Closed walks for free fermions on a graph of twelve sites and twelve bonds

Each site has one fermion mode, and the number of particles is free. Enclose the lowest eigenvalue E₀ of
  (a) H = (−c₁†c₂ − 2c₂†c₃ − c₃†c₄ − 2c₄†c₅ − c₅†c₆ − c₅†c₇ − c₆†c₈ − c₇†c₈ − 2c₈†c₉ − c₉†c₁₀ − 2c₁₀†c₁₁ − c₁₁†c₁₂ + h.c.) + 2c₁†c₁ + 2c₂†c₂ + c₃†c₃ + 2c₄†c₄ + 2c₉†c₉ + c₁₀†c₁₀ + 2c₁₁†c₁₁ + 2c₁₂†c₁₂
  (b) H = (−2c₁†c₂ − c₂†c₃ − c₃†c₄ − c₄†c₅ − c₅†c₆ − c₅†c₇ − c₆†c₈ − c₇†c₈ − c₈†c₉ − c₉†c₁₀ − c₁₀†c₁₁ − 2c₁₁†c₁₂ + h.c.) − c₁†c₁ + c₂†c₂ − c₃†c₃ + c₄†c₄ − c₅†c₅ − c₆†c₆ − c₇†c₇ − c₈†c₈ + c₉†c₉ − c₁₀†c₁₀ + c₁₁†c₁₁ − c₁₂†c₁₂

Bounds, including intermediate ones, are rounded outwards (lower ones down, upper ones up). Percentages come from the rounded numbers as printed.

(a) Let T be the one-particle matrix. Filling its negative levels gives E₀ = (tr T − S)/2, with S = tr |T|. S is bounded through the traces of powers of T, which are sums over closed walks. Here tr T = 14. Applied to each site's unit vector, T, T² and T³ give
  site 1 (and 12, in another order): (2, −1, 0, 0, 0, 0, 0, 0, 0, 0, 0, 0), (5, −4, 2, 0, 0, 0, 0, 0, 0, 0, 0, 0), (14, −17, 10, −2, 0, 0, 0, 0, 0, 0, 0, 0)
  site 2 (and 11): (−1, 2, −2, 0, 0, 0, 0, 0, 0, 0, 0, 0), (−4, 9, −6, 2, 0, 0, 0, 0, 0, 0, 0, 0), (−17, 34, −26, 10, −4, 0, 0, 0, 0, 0, 0, 0)
  site 3 (and 10): (0, −2, 1, −1, 0, 0, 0, 0, 0, 0, 0, 0), (2, −6, 6, −3, 2, 0, 0, 0, 0, 0, 0, 0), (10, −26, 21, −16, 6, −2, −2, 0, 0, 0, 0, 0)
  site 4 (and 9): (0, 0, −1, 2, −2, 0, 0, 0, 0, 0, 0, 0), (0, 2, −3, 9, −4, 2, 2, 0, 0, 0, 0, 0), (−2, 10, −16, 29, −22, 4, 4, −4, 0, 0, 0, 0)
  site 5 (and 8): (0, 0, 0, −2, 0, −1, −1, 0, 0, 0, 0, 0), (0, 0, 2, −4, 6, 0, 0, 2, 0, 0, 0, 0), (0, −4, 6, −22, 8, −8, −8, 0, −4, 0, 0, 0)
  site 6 (and 7): (0, 0, 0, 0, −1, 0, 0, −1, 0, 0, 0, 0), (0, 0, 0, 2, 0, 2, 2, 0, 2, 0, 0, 0), (0, 0, −2, 4, −8, 0, 0, −8, 4, −2, 0, 0)
Their squared norms add up to tr T² = 2·5 + 2·9 + 2·6 + 2·9 + 2·6 + 2·2 = 74, tr T⁴ = 2·45 + 2·137 + 2·89 + 2·118 + 2·60 + 2·16 = 930 and tr T⁶ = 2·589 + 2·2237 + 2·1517 + 2·1733 + 2·744 + 2·168 = 13976. By Hölder's inequality, √((tr T²)³/tr T⁴) ≤ S ≤ √(n tr T²) for n sites. That is √(74³/930) ≤ S ≤ √(12·74), or 20.8740 ≤ S ≤ 29.7994.

By the rows' sums of absolute values, every level has a size x between 0 and 5. Sum over the levels a polynomial that is nonnegative there, and whose only odd power is x:
  (x − 2)²(5 − x)(x + 9) = −x⁴ + 57x² − 196x + 180, so S ≤ (−930 + 57·74 + 180·12)/196 = 1362/49 ≤ 27.7960
  (x² − 5x + 5)²(x² + 10x + 30) = x⁶ − 35x⁴ + 575x² − 1250x + 750, so S ≤ (13976 − 35·930 + 575·74 + 750·12)/1250 = 26.3808
  x(x − 3)²(5 − x)(11x² + 121x + 384) = −11x⁶ + 518x⁴ − 9531x² + 17280x, so S ≥ (11·13976 − 518·930 + 9531·74)/17280 ≥ 21.8339
Finally, E₀ = (14 − S)/2.

Hence −6.1904 ≤ E₀ ≤ −3.9169, a gap of 21% of the upper bound's depth below the spectrum's mean (at 7). Numerically (uncertified) E₀ ≈ −5.4674, so the upper bound has 68% of the slack.

(b) Here tr T = −4. Applied to each site's unit vector, T, T² and T³ give
  site 1 (and 12): (−1, −2, 0, 0, 0, 0, 0, 0, 0, 0, 0, 0), (5, 0, 2, 0, 0, 0, 0, 0, 0, 0, 0, 0), (−5, −12, −2, −2, 0, 0, 0, 0, 0, 0, 0, 0)
  site 2 (and 11): (−2, 1, −1, 0, 0, 0, 0, 0, 0, 0, 0, 0), (0, 6, 0, 1, 0, 0, 0, 0, 0, 0, 0, 0), (−12, 6, −7, 1, −1, 0, 0, 0, 0, 0, 0, 0)
  site 3 (and 10): (0, −1, −1, −1, 0, 0, 0, 0, 0, 0, 0, 0), (2, 0, 3, 0, 1, 0, 0, 0, 0, 0, 0, 0), (−2, −7, −3, −4, −1, −1, −1, 0, 0, 0, 0, 0)
  site 4 (and 9): (0, 0, −1, 1, −1, 0, 0, 0, 0, 0, 0, 0), (0, 1, 0, 3, 0, 1, 1, 0, 0, 0, 0, 0), (−2, 1, −4, 3, −5, −1, −1, −2, 0, 0, 0, 0)
  site 5 (and 8): (0, 0, 0, −1, −1, −1, −1, 0, 0, 0, 0, 0), (0, 0, 1, 0, 4, 2, 2, 2, 0, 0, 0, 0), (0, −1, −1, −5, −8, −8, −8, −6, −2, 0, 0, 0)
  site 6 (and 7): (0, 0, 0, 0, −1, −1, 0, −1, 0, 0, 0, 0), (0, 0, 0, 1, 2, 3, 2, 2, 1, 0, 0, 0), (0, 0, −1, −1, −8, −7, −6, −8, −1, −1, 0, 0)
So tr T² = 2·5 + 2·6 + 2·3 + 2·3 + 2·4 + 2·3 = 48, tr T⁴ = 2·29 + 2·37 + 2·14 + 2·12 + 2·29 + 2·23 = 288 and tr T⁶ = 2·177 + 2·231 + 2·81 + 2·61 + 2·259 + 2·217 = 2052. By Hölder's inequality, √(48³/288) ≤ S ≤ √(12·48), or 19.5959 ≤ S ≤ 24.

Now x ≤ 4:
  (x − 2)²(4 − x)(x + 8) = −x⁴ + 44x² − 144x + 128, so S ≤ (−288 + 44·48 + 128·12)/144 = 70/3 ≤ 23.3334
  (x² − 4x + 4)²(x² + 8x + 20) = x⁶ − 20x⁴ + 240x² − 512x + 320, so S ≤ (2052 − 20·288 + 240·48 + 320·12)/512 = 2913/128 ≤ 22.7579
  x(2x − 5)²(4 − x)(36x² + 324x + 845) = −144x⁶ + 4504x⁴ − 56325x² + 84500x, so S ≥ (144·2052 − 4504·288 + 56325·48)/84500 ≥ 20.1412
Finally, E₀ = (−4 − S)/2.

Hence −13.3790 ≤ E₀ ≤ −12.0706, a gap of 13% of the upper bound's depth below the spectrum's mean (at −2). Numerically E₀ ≈ −13.1039, so the upper bound has 79% of the slack.